Magnetization steps of spins 1/2 on a ring of 6 diamonds

All 18 sites have spin s = 1/2. H = Σ J Sᵢ·Sⱼ over 30 bonds:
J = 2 on 2–3, 5–6, 8–9, 11–12, 14–15, 17–18
J = 1 on 1–2, 1–3, 1–17, 1–18, 2–4, 3–4, 4–5, 4–6, 5–7, 6–7, 7–8, 7–9, 8–10, 9–10, 10–11, 10–12, 11–13, 12–13, 13–14, 13–15, 14–16, 15–16, 16–17, 16–18
Bound the lowest energy E(S) of each total spin. With M the total Sᶻ, which M are provably the ground state's in H − hM?

Bounds on E(S) are rounded outwards (lower ones down, upper ones up). Gaps, steps and percentages come from the printed numbers.

The polarized state has E(9) = 24×0.25 + 6×0.5 = 9. A magnon Σ uᵢS⁻ᵢ lowers this by ε if εuᵢ = Σⱼ J sⱼ(uᵢ − uⱼ). Here Σⱼ J sⱼ is 2 on every site, which leads to ε(ε − 1)(ε − 2)(ε − 3)⁷(ε² − 3ε + 1/2)²(ε² − 3ε + 3/2)² = 0. The largest ε is 3 (7-fold). Magnons are bosons whose hard cores and SᶻSᶻ repulsion (J > 0) only raise the energy, so E(9 − k) ≥ 9 − 3k, and ε is the saturation field. A mode with this ε has u = 1 on {2} and −1 on {3}, and 0 elsewhere. Others live on {5,6}, {8,9}, {11,12}, {14,15} and {17,18}. No bond joins these sets, so the bound is attained for k ≤ 6, and M jumps by at least 6 at h = 3.

For S = 4, split H − 3M into solvable pieces and their symmetry images, whose minima add up to a lower bound. S(A) sums the spins on the sites A. M′ is a piece's own M:
  0.5 S(1,2,3)² − 1.5M′ is least at spin 1/2: 0.5×0.75 − 1.5×(1/2) = −0.375 [12 images]
Bonds in several pieces get their full J: 2×1 = 2 on 2–3 (and bonds equivalent by symmetry). The pieces' fields total 2×1.5 = 3 on every site. Subtract the squares' s(s+1) terms, 13.5. The sum is −12×0.375 − 13.5 = −18, so at M = S, E(S) ≥ −18 + 3S.

A moment bound minimizes ⟨H⟩ requiring only ⟨O†O⟩ ≥ 0 for spin polynomials O of a given degree (at degree 3, scalars and vectors on connected sites), and that S² acts as S(S+1) in the moments used. From degree 2 it also uses two facts about a sector's lowest state: ⟨[H, Sᵢ·Sⱼ×Sₖ]⟩ = 0, and ⟨[O, [H, O]]⟩ ≥ 0 for O = Σ c Sᵢ·Sⱼ. At S = 4 the sizes are 10 (<0.1 s), 221 (0.4 s) and 367 (0.7 s) moments. Certified bounds on E(S), with the pieces retuned for each S:
S | multiplets | magnons ≥ | pieces ≥ | degree 1 ≥ | degree 2 ≥ | degree 3 ≥ | trial ≤
8 | 17 | 6.000 | 6.000 | −1.501 | 5.661 | 5.934 | 6.000
7 | 135 | 3.000 | 3.000 | −4.167 | 2.456 | 2.868 | 3.000
6 | 663 | 0.000 | 0.000 | −6.501 | −0.551 | −0.132 | 0.000
5 | 2244 | −3.000 | −3.000 | −8.501 | −3.402 | −3.088 | −3.000
4 | 5508 | −6.000 | −6.000 | −10.167 | −6.167 | −6.020 | −6.000
3 | 9996 | −9.000 | −9.000 | −11.501 | −9.001 | −9.001 | −9.000
2 | 13,260 | −12.000 | −9.000 | −12.501 | −9.001 | −9.001 | −8.999
1 | 11,934 | −15.000 | −9.000 | −13.167 | −9.001 | −9.001 | −8.999
0 | 4862 | −18.000 | −9.000 | −13.501 | −9.001 | −9.001 | −8.999

Relative to the spectrum's width, about 9 + 9 = 18, the worst gaps to the trial energies are 50% for magnons (at S = 0), mere rounding for pieces, 42% for degree 1 (at S = 8), 3.1% for degree 2 (at S = 6) and 0.73% for degree 3 (at S = 6).

M = S is lowest wherever its trial energy − hS is below the lower bound − hS′ of every other spin S′. That proves these steps below saturation:
  M = 3 between h = −9 + 9 = 0 and −6 + 9 = 3
This, at 1/3 of the full M, spans 100% of the saturation field. The table leaves M = 0, 1 and 2 undecided.